Pairing of 12 active neutrons in the orbits above ⁴⁰Ca: quasi-spin bounds

Above a frozen core, the model keeps five levels (f7/2, p3/2, p1/2, f5/2, g9/2) at ε = 0, 2.1, 4, 6.5, 8.5 MeV, with room for Ω = 4, 2, 1, 3, 5 time-reversed pairs. All 12 neutrons are paired (seniority 0). With p_j pairs in level j, and S₊ = Σ S_j₊ creating a pair in any state,
H = 4.2 p₂ + 8 p₃ + 13 p₄ + 17 p₅ − G S₊S₋, G = 0.6 MeV.
Bound the lowest energy E in this sector.

Bounds are rounded outwards (lower ones down, upper ones up), and the terms that go into them to the safe side. Gaps come from the printed numbers, unless stated otherwise.

The levels are quasi-spins 2, 1, 1/2, 3/2, 5/2, with S_j₊S_j₋ = p_j(Ω_j − p_j + 1). The Fermi sea p = (4, 2, 0, 0, 0) gives E ≤ 8.4 − 0.6·(4·1 + 2·1) = 4.8. The total quasi-spin is ≤ 15/2, so its Casimir gives S₊S₋ ≤ 6·10 = 60 and E ≥ 8.4 − 0.6·60 = −27.6. The state φ that attains 60 fills each level to 2/5, and has energy (2/5)·140.4 − 36 ≤ 20.16.

Pair vibrations (RPA). Close the lowest two levels, with six pairs and energy 8.4. Let b = S_j₋/√Ω_j above and S_j₊/√Ω_j below. Then b†b is at most the number of excitations and [b, b†] ≤ 1, so Bogoliubov's sum of squares for true bosons, if stable, still bounds H from below. Give the bosons the coupling 0.32, and bound the other 0.28 of G by the Casimir. The modes solve
4/z + 2/(z − 4.2) + 1/(8 − z) + 3/(13 − z) + 5/(17 − z) = 1/0.32.
At z = 6.112 the left side is at most 0.65446 + 1.04603 + 0.52967 + 0.43555 + 0.45923 < 1/0.32, so this chemical potential is stable, and the roots below that are ≤ 1.295 and 6.112. Their shifts from the closed levels give the zero-point energy, so E ≥ 8.4 − (1.295 − 0) − (6.112 − 4.2) − 0.28·60 ≥ −11.61.

Cauchy–Schwarz. With weights w = 0.31, 0.18, 0.12, 0.18, 0.21 of sum 1, S₊S₋ ≤ Σ S_j₊S_j₋/w_j, so H ≥ Σ f_j(p_j) with convex f_j:
f₁ = −(0.6/0.31) p(5 − p), increments −7.74, −3.87, 0, 3.87
f₂ = 4.2 p − (0.6/0.18) p(3 − p), increments −2.47, 4.20
f₃ = 8 p − (0.6/0.12) p(2 − p), increments 3.00
f₄ = 13 p − (0.6/0.18) p(4 − p), increments 3.00, 9.67, 16.33
f₅ = 17 p − (0.6/0.21) p(6 − p), increments 2.71, 8.43, 14.14, 19.86, 25.57
The 6 smallest increments end at 3.00 (next: 3.00) and give p = (3, 1, 1, 0, 1), so E ≥ −11.613 − 2.467 + 3 + 0 + 2.714 ≥ −8.37.

Barta. No off-diagonal element of H is positive, so E is at least the least local energy Hψ/ψ of any ψ > 0. With the amplitude Π x_j^p_j on each placement of the 6 pairs, Hψ/ψ = Σ 2ε_j p_j − G[6 + (Σ p_j/x_j)(Σ (Ω_j − p_j) x_j)]. For x = 1, 0.805, 0.394, 0.286, 0.232, the five lowest of the 90 fillings p and the highest are
(4, 2, 0, 0, 0): 8.4 − 0.6·(6 + 6.485·2.412) ≥ −4.59
(4, 1, 1, 0, 0): 12.2 − 0.6·(6 + 7.781·2.823) ≥ −4.58
(0, 0, 1, 3, 2): 81 − 0.6·(6 + 21.6483·6.306) ≥ −4.51
(0, 0, 0, 3, 3): 90 − 0.6·(6 + 23.421·6.468) ≥ −4.50
(0, 0, 0, 2, 4): 94 − 0.6·(6 + 24.235·6.522) ≥ −4.44
(1, 2, 0, 0, 3): 59.4 − 0.6·(6 + 16.4156·4.716) ≥ 9.35
So E ≥ −4.59.

Two-level pieces. Write H as a sum of four pieces, each with one step of the spectrum and a share of G, so that E is at least the sum of their minima. With q pairs above level k, a piece is tridiagonal in q, for two quasi-spins that Perron–Frobenius makes maximal.
k | piece | quasi-spins | q | lowest ≥
1 | 4.2 q − 0.126 S₊S₋ | 2, 11/2 | 2 to 6 | 4.834
2 | 3.8 q − 0.198 S₊S₋ | 3, 9/2 | 0 to 6 | −2.943
3 | 5 q − 0.228 S₊S₋ | 7/2, 4 | 0 to 6 | −4.609
4 | 4 q − 0.048 S₊S₋ | 5, 5/2 | 0 to 5 | −1.532
Piece 1 has diagonal (5.376, 8.442, 12.012, 16.086, 20.664) and off-diagonal −0.126·(√108, √192, √210, 12). Shifted by −4.834, its pivots are 0.542, 0.445, 0.321, 0.856, 13 > 0.
Piece 2 has diagonal (−1.188, 0.038, 2.056, 4.866, 8.468, 12.862, 18.048) and off-diagonal −0.198·(√54, √160, √252, √288, √250, 12). Shifted by 2.943, its pivots are 1.76, 1.77, 1.46, 1.06, 0.793, 3.45, 19 > 0.
Piece 4 has diagonal (−1.44, 2.32, 6.272, 10.416, 14.752, 19.28) and off-diagonal −0.048·(√150, √240, √252, √192, √90). Shifted by 1.532, its pivots are 0.0920, 0.0955, 2.01, 11.7, 16.2, 21 > 0.
Summing all four, E ≥ −4.25.

The projected BCS state (S₁₊ + 0.62 S₂₊ + 0.31 S₃₊ + 0.16 S₄₊ + 0.12 S₅₊)⁶|0⟩/6! has a squared norm of about 0.611, the t⁶ coefficient of (1 + t)⁴ (1 + 0.3844 t)² (1 + 0.0961 t) (1 + 0.0256 t)³ (1 + 0.0144 t)⁵. It has ⟨p⟩ ≈ 3.54, 1.47, 0.344, 0.330, 0.318 and, from unrounded values, Σ 2ε_j⟨p_j⟩ ≤ 18.6086 and ⟨S₊S₋⟩ ≥ 30.9906, so E ≤ 18.6086 − 0.6·30.9906 ≤ 0.015. Barta's least and greatest local energies Hψ/ψ for a converged ψ > 0 (90 components, 20 ms) give −0.127 ≤ E ≤ −0.126, with ⟨p⟩ ≈ 3.56, 1.48, 0.329, 0.336, 0.298. That upper bound is a gain of 4.926 MeV on the sea, of which this projected state misses 2.9%.

The column G = 0.6 gives the gap from each lower bound above to −0.126, as a share of that gain. The other two use their own gains, and retuned, unrounded bounds.
method | G = 0.15 | G = 0.6 | G = 2.4 | time
Casimir | 6324% | 558% | 49% | <1 ms
bosons | 5.6% | 233% | 30% | 0.1 s
Cauchy–Schwarz | 816% | 167% | 60% | 30 ms
Barta | 367% | 91% | 3.0% | 20 ms
two-level pieces | 344% | 84% | 2.0% | 40 ms